A four-state model of the dipole moment μ_z of triplet HOP, bounded by hand

HOP lies in the yz plane, with z pointing from O to P and H on the +y side. It has O–H = 0.97 Å, O–P = 1.66 Å and ∠HOP = 114°. Take the Coulomb Hamiltonian Ĥ of 10 electrons (14 more are frozen) in 8 orbitals: 7a′² 8a′² 2a″² 9a′² 10a′¹ 3a″¹ of Hartree–Fock (ROHF) in cc-pVDZ, and the 2 virtual combinations closest to the STO-3G space. A is the dipole moment μ_z, Σqz over all charges q, about the centre of nuclear charge (in D).

Keep only the ROHF determinant Φ and the normalized parts 9a′² → 11a′² of ĤΦ, 9a′ → 11a′ of AΦ and 2a″ 9a′ → 3a″ 11a′ of ĤΦ. In that order, rounding defines a finite model. With rows separated by semicolons, the energy above Φ's, in 0.01 Eh, is
H = [0, 8, 0, 6; 8, 114, 1, 5; 0, 1, 62, −1; 6, 5, −1, 99],
and A = −0.055 + 0.1B, with
B = [0, 0, 43, 0; 0, 7, 43, 0; 43, 43, 4, 17; 0, 0, 17, −70].
Enclose ⟨B⟩ in the lowest eigenvector ψ of H, whose eigenvalue is E₀. Bounds are rounded outwards.

The bounds on s² and 2sΔ, and the second proof's energy U, are rounded up before they are used. Widths and the percentage come from the printed numbers.

Without its first row and column, H has Gershgorin discs that start at 114 − 1 − 5 = 108, 62 − 1 − 1 = 60 and 99 − 5 − 1 = 93. By interlacing, its second eigenvalue is at least β = 60. The discs of B give −99 ≤ B ≤ 107. A trial vector with mean energy U and variance σ² is within an angle of ψ whose sine s obeys s² ≤ σ²/(σ² + (β − U)²). If B has mean b and variance Δ² in it, splitting ψ along and across it gives b − 2sΔ − s²(b + 99) ≤ ⟨B⟩ ≤ b + 2sΔ + s²(107 − b).

Φ itself has U = b = 0, σ² = 8² + 6² = 100 and Δ² = 43² = 1849. So s² ≤ 100/(100 + 60²) ≈ 0.0271, 2sΔ ≤ 14.2, and ⟨B⟩ lies in [−17, 18].

First-order perturbation theory gives (1, −8/114, 0/62, −6/99), and 20 times that rounds to v = (20, −1, 0, −1). Then v·v = 402, Hv = (−14, 41, 0, 16) and Bv = (0, −7, 800, 70), so U = −337/402 ≈ −0.83831, σ² = 2133/402 − U² ≈ 4.6032, b = −63/402 ≈ −0.157 and Δ² = 644949/402 − b² ≈ 1604. So s² ≤ 4.6032/(4.6032 + 60.838²) ≈ 0.00125, 2sΔ ≤ 2.84, and ⟨B⟩ lies in [−3.2, 2.9].

Correcting each entry but the first by its residual over H_ii − U gives (20, −1 − 40.2/114.8, 0/62.8, −1 − 15.2/99.8), and 5 times that rounds to v = (100, −7, 0, −6). Then v·v = 10085, Hv = (−92, −28, −1, −29) and Bv = (0, −49, 3897, 420), so U = −8830/10085 ≈ −0.875558, σ² = 10090/10085 − U² ≈ 0.23389, b = −2177/10085 ≈ −0.216 and Δ² = 15365410/10085 − b² ≈ 1524. So s² ≤ 0.23389/(0.23389 + 60.876²) ≈ 6.32×10⁻⁵, 2sΔ ≤ 0.621, and ⟨B⟩ lies in [−0.9, 0.5].

A second proof needs no gap. If H + λB − L is positive, its mean in ψ gives λ⟨B⟩ ≥ L − E₀ ≥ L − U, with U = −0.8755 from the last v. Each L is just under the lowest eigenvalue of H + λB, found numerically, at the best of 12 round λ of each sign. For λ = 0.01 and L = −0.8819 that matrix is [0.8819, 8, 0.43, 6; 8, 114.9519, 1.43, 5; 0.43, 1.43, 62.9219, −0.83; 6, 5, −0.83, 99.1819]. Eliminating from the last row up, exactly but shown rounded, leaves [0.51893, 7.69753, 0.48021; 7.69753, 114.69984, 1.47184; 0.48021, 1.47184, 62.91495], then [0.51527, 7.68629; 7.68629, 114.66541], and finally 0.51527 − 7.68629²/114.66541 ≈ 4×10⁻⁵. All pivots are positive, so ⟨B⟩ ≥ (−0.8819 + 0.8755)/0.01 = −0.64.

For λ = −0.01 and L = −0.8784 that matrix is [0.8784, 8, −0.43, 6; 8, 114.8084, 0.57, 5; −0.43, 0.57, 62.8384, −1.17; 6, 5, −1.17, 100.5784]. Eliminating from the last row up, exactly but shown rounded, leaves [0.52047, 7.70173, −0.3602; 7.70173, 114.55984, 0.62816; −0.3602, 0.62816, 62.82479], then [0.51841, 7.70533; 7.70533, 114.55356], and finally 0.51841 − 7.70533²/114.55356 ≈ 0.0001. All pivots are positive, so ⟨B⟩ ≤ (−0.8784 + 0.8755)/(−0.01) = 0.29.

The second proof's interval is 1.5 times narrower than the first proof's best. Together they put ⟨B⟩ in [−0.64, 0.29], and this model's ⟨A⟩ in [−0.119, −0.026] D. Diagonalization (uncertified) gives E₀ = −0.8776, a second eigenvalue of 61.9 against β = 60, and ⟨B⟩ = −0.179, of whose size the width is 520%. With all ³A″ states of these orbitals, ⟨A⟩ would be −0.30; the bounds cover neither the truncation nor the rounding.